Order of two Bloch levels at M in a hexagonal lattice with space group P6mm

A particle in the infinite continuum has H = −∇² + V, with

V = −C₁ + 0.8 C₂
C₁ = cos z
C₂ = [cos x + cos y + cos(x − y)] sin z

The coordinates are the phases bᵢ·r of the cell's reciprocal basis, so ∇² = ∂x² + ∂x∂y + ∂y² + 1.5∂z², with energies in units of ħ²b₁²/2m. Reciprocal vectors G = (h, j, l) have integer entries, and |G|² = h² + hj + j² + 1.5l².

At Bloch vector k = (1/2, 0, 0), sector A is odd under (x, y, z) → (−x, −x + y, z) and (−x, −y, z). Sector B is even under (−x, −x + y, z) and (x, x − y, z). Bound their lowest levels, E_A and E_B, and Δ = E_B − E_A.

Bounds are rounded outwards (lower ones down, upper ones up). Percentages and bounds on Δ come from the printed numbers.

Term by term V ≥ −(1×1 + 0.8×3) = −3.4, and subdividing the cell proves V ≥ v = −2.61.

Sector A has symmetrized waves of kinetic energy 0.25, 1.75, 1.75, …, of which nine are needed.

function | kinetic energy t | mean square
f₁ = sin(x/2) | 0.25 | 1/2
f₂ = sin(x/2) sin z | 1.75 | 1/4
f₃ = sin(x/2) cos z | 1.75 | 1/4
f₄ = sin(3x/2 − y) sin z + sin(x/2 + y) sin z | 3.25 | 1/2
f₅ = sin(3x/2) sin z | 3.75 | 1/4
f₆ = sin(x/2) sin 2z | 6.25 | 1/4
f₇ = sin(x/2) cos 2z | 6.25 | 1/4
f₈ = sin(3x/2 − y) sin 2z + sin(x/2 + y) sin 2z | 7.75 | 1/2
f₉ = sin(3x/2) sin 2z | 8.25 | 1/4

C₁f₁ = f₃
C₂f₁ = −(1/2) f₂ + (1/2) f₄ + (1/2) f₅
Vf₁ = −0.4 f₂ − f₃ + 0.4 f₄ + 0.4 f₅
C₁f₃ = (1/2) f₁ + (1/2) f₇
C₂f₃ = −(1/4) f₆ + (1/4) f₈ + (1/4) f₉
Vf₃ = −0.5 f₁ − 0.2 f₆ − 0.5 f₇ + 0.2 f₈ + 0.2 f₉

So f₁ has energy θ = 0.25, and squared couplings (after normalization) w₂ = 0.4²/2 = 0.08, w₃ = 1²/2 = 0.5, w₄ = 0.4² = 0.16 and w₅ = 0.4²/2 = 0.08. Orthogonal to f₁ and f₃, H ≥ t + v ≥ 1.75 − 2.61 = −0.86. So E = −0.96 is a lower bound if the Schur complement of H − E on f₁ and f₃ is nonnegative. Each other function lowers that by at most the product of its couplings over t + v − E, which leaves 1/2 × [[a, b], [b, c]], with
a = 1.21 − 0.08/0.1 − 0.16/1.6 − 0.08/2.1 ≥ 0.271
c = 1.355 − 0.145/4.6 − 0.04/6.1 − 0.02/6.6 ≥ 1.313
b = −0.5
As a > 0 and ac ≥ b², E_A ≥ −0.96. From above, f₁ + u f₃ has energy (0.25 − u + 0.875 u²)/(1 + 0.5 u²), and u = 0.56 gives E_A ≤ −0.03.

Sector B starts at t = 0.25, 0.75, 1.75, …, of which eleven are needed.

function | t | mean square
g₁ = cos(x/2) | 0.25 | 1/2
g₂ = cos(x/2) cos z | 1.75 | 1/4
g₃ = cos(x/2) sin z | 1.75 | 1/4
g₄ = cos(x/2 − y) sin z | 2.25 | 1/4
g₅ = cos(3x/2 − y) sin z + cos(x/2 + y) sin z | 3.25 | 1/2
g₆ = cos(3x/2) sin z | 3.75 | 1/4
g₇ = cos(x/2) cos 2z | 6.25 | 1/4
g₈ = cos(x/2) sin 2z | 6.25 | 1/4
g₉ = cos(x/2 − y) sin 2z | 6.75 | 1/4
g₁₀ = cos(3x/2 − y) sin 2z + cos(x/2 + y) sin 2z | 7.75 | 1/2
g₁₁ = cos(3x/2) sin 2z | 8.25 | 1/4

C₁g₁ = g₂
C₂g₁ = (1/2) g₃ + g₄ + (1/2) g₅ + (1/2) g₆
Vg₁ = −g₂ + 0.4 g₃ + 0.8 g₄ + 0.4 g₅ + 0.4 g₆
C₁g₂ = (1/2) g₁ + (1/2) g₇
C₂g₂ = (1/4) g₈ + (1/2) g₉ + (1/4) g₁₀ + (1/4) g₁₁
Vg₂ = −0.5 g₁ − 0.5 g₇ + 0.2 g₈ + 0.4 g₉ + 0.2 g₁₀ + 0.2 g₁₁

Here θ = 0.25, and w₂ = 1²/2 = 0.5, w₃ = 0.4²/2 = 0.08, w₄ = 0.8²/2 = 0.32, w₅ = 0.4² = 0.16 and w₆ = 0.4²/2 = 0.08. Keeping g₁ and g₂, with E = −1.87 below 0.75 − 2.61:
a = 2.12 − 0.08/1.01 − 0.32/1.51 − 0.16/2.51 − 0.08/3.01 ≥ 1.738
c = 1.81 − 0.145/5.51 − 0.08/6.01 − 0.04/7.01 − 0.02/7.51 ≥ 1.762
b = −0.5
As a > 0 and ac ≥ b², E_B ≥ −1.87. From above, g₁ + u g₂ has energy (0.25 − u + 0.875 u²)/(1 + 0.5 u²), and u = 0.56 gives E_B ≤ −0.03.

So far −1.84 ≤ Δ ≤ 0.93, which leaves the order open. Now let P project on a sector's n functions of least kinetic energy, listed above or not. Ritz's upper bound ignores the rest. Schur's lower bound keeps the couplings to them, but lowers V to −2.61 among them. Aronszajn's lowers W = V + 2.61 ≥ 0 to WP(PWP)⁻¹PW, and also bounds the second level, which Temple's inequality needs.

sector | n | Ritz (upper) | Schur | Aronszajn | Temple | (upper − best lower)/splitting | time
A | 1 | 0.25 | −1.28 | −1.09 | no bound | 757% | 15 ms
A | 4 | −0.07 | −0.41 | −0.38 | no bound | 175% | 5 ms
A | 10 | −0.127 | −0.145 | −0.145 | −0.191 | 10% | 4 ms
A | 26 | −0.1366 | −0.1390 | −0.1389 | −0.1481 | 1.3% | 6 ms
A | 58 | −0.138218 | −0.138249 | −0.138248 | −0.138564 | 0.017% | 11 ms
A | 128 | −0.13824360 | −0.13824364 | −0.13824364 | −0.13824426 | 2.3×10⁻⁵% | 38 ms
B | 1 | 0.25 | −1.87 | −1.87 | no bound | 1198% | 4 ms
B | 5 | −0.08 | −0.92 | −0.75 | no bound | 378% | 4 ms
B | 11 | −0.264 | −0.366 | −0.352 | −0.867 | 50% | 4 ms
B | 27 | −0.305 | −0.320 | −0.319 | −0.468 | 7.9% | 6 ms
B | 67 | −0.31507 | −0.31530 | −0.31529 | −0.32075 | 0.12% | 12 ms
B | 151 | −0.31525849 | −0.31525901 | −0.31525899 | −0.31528220 | 0.00028% | 39 ms

Hence −0.17701539 ≤ Δ ≤ −0.17701485, and B is lower. Among all the levels at this k (uncertified), E_A is band 2 and E_B is band 1.

First-order perturbation theory gives Δ = 0, missing the splitting. Second order gives 0.25 − 0.58/1.5 − 0.16/3 − 0.08/3.5 ≈ −0.213 for A, which is provably too low, by about 42% of |Δ|. For B it gives 0.25 − 0.58/1.5 − 0.32/2 − 0.16/3 − 0.08/3.5 ≈ −0.373, which is provably too low, by about 33% of |Δ|.

Against E_A ≈ −0.13824, at n = 10 the Ritz value, −0.12781, is 0.01043 too high and the Schur bound, −0.14488, is 0.00664 too low. The omitted part of the state has mean kinetic energy 6.7 and mean potential −0.1 (uncertified), where the bound assumes −2.61. Giving every omitted function the least of their kinetic energies, 4.75, makes the Schur bound −0.16114, which multiplies its error by 3.4. Using the floor −3.4 instead makes the Schur bound −0.14936, which multiplies its error by 1.7.